Three bosons on a ring with a lattice of three wells

Three bosons (ħ = m = 1) move in the continuum on a ring of circumference 12, with −6 ≤ x ≤ 6, in the potential v(x) = −0.5 cos(πx/2). They have the softened dipolar repulsion w(r) = 2/(r² + 0.5625)^(3/2) along the chord r = (12/π)|sin(πΔx/12)|. E is the lowest level without flux. What does a flux Φ of half a quantum do?

Bounds, including those on w and one-particle levels, are rounded outwards (lower ones down, upper ones up). Gaps come from the printed numbers.

The lowest one-particle levels are:
Φ | orbital | free wavenumber | energy to first order in v | certified at least
0 | 1 | 0 | 0 + 0 | −0.095
0 | 2, 3 | ±(1/6)π | 0.137 + 0 ± 0 | −0.008, −0.008
½ | 1, 2 | ±(1/12)π | 0.034 + 0 ± 0 | −0.071, −0.071
Dropping w gives E ≥ −3 × 0.095 = −0.285, and w ≥ w(12/π) ≥ 0.033 for each of three pairs raises that to −0.186.

A preliminary trial state gives E ≤ 0.13. Bazley's inequality w ≥ P[P(w + c)⁻¹P]⁻¹P − c holds for any projection P and shift c > 0. If P keeps the orbital products with energy under the cutoff 0.13 + 3c, all others stay at or above 0.13, and a finite matrix gives the bound. Projected singly, the pairs in the orbitals (1,1,1), even or odd under exchange, would trade means for harmonic means:
pair | number | ⟨w⟩ | 1/⟨1/(w + 0.15)⟩ − 0.15
(1,1) even | 3 | 0.689 | 0.140
First order is about −0.285 + 3 × 0.689 ≈ 1.782. The cutoff 0.58 keeps 16 states and gives 0.100.

Rayleigh–Ritz gives upper bounds, and gaps are relative to w's effect, 0.409.
c | cutoff | states | lower | upper | gap | time
0.15 | 0.58 | 16 | 0.100 | 0.201 | 25% | 20 ms
0.5 | 1.63 | 43 | 0.1213 | 0.1255 | 1.0% | 30 ms
1.5 | 4.63 | 169 | 0.123476 | 0.123519 | 0.011% | 40 ms
3 | 9.13 | 460 | 0.1235022 | 0.1235063 | 0.0010% | 90 ms
So 0.1235022 ≤ E ≤ 0.1235063.

The same method encloses the other state.
state | bound without w | main orbitals and weight | lower | upper | minus E
lowest level at Φ = ½ | −0.213 | degenerate | 0.1265237 | 0.1265270 | [0.0030174, 0.0030248]
The flux raises the ground state by between 0.0030174 and 0.0030248.

Other repulsions give:
w | ground state at Φ = 0 | at Φ = ½ | shift
0.2/(r² + 0.5625)^(3/2) | [−0.15718, −0.15701] | [−0.12519, −0.12511] | [0.03182, 0.03207]
0.5/(r² + 0.5625)^(3/2) | [−0.07774, −0.07757] | [−0.06634, −0.06623] | [0.01123, 0.01151]
1/(r² + 0.5625)^(3/2) | [0.00031, 0.00039] | [0.00559, 0.00566] | [0.00520, 0.00535]
3/(r² + 0.5625)^(3/2) | [0.23538, 0.23542] | [0.23774, 0.23777] | [0.00232, 0.00239]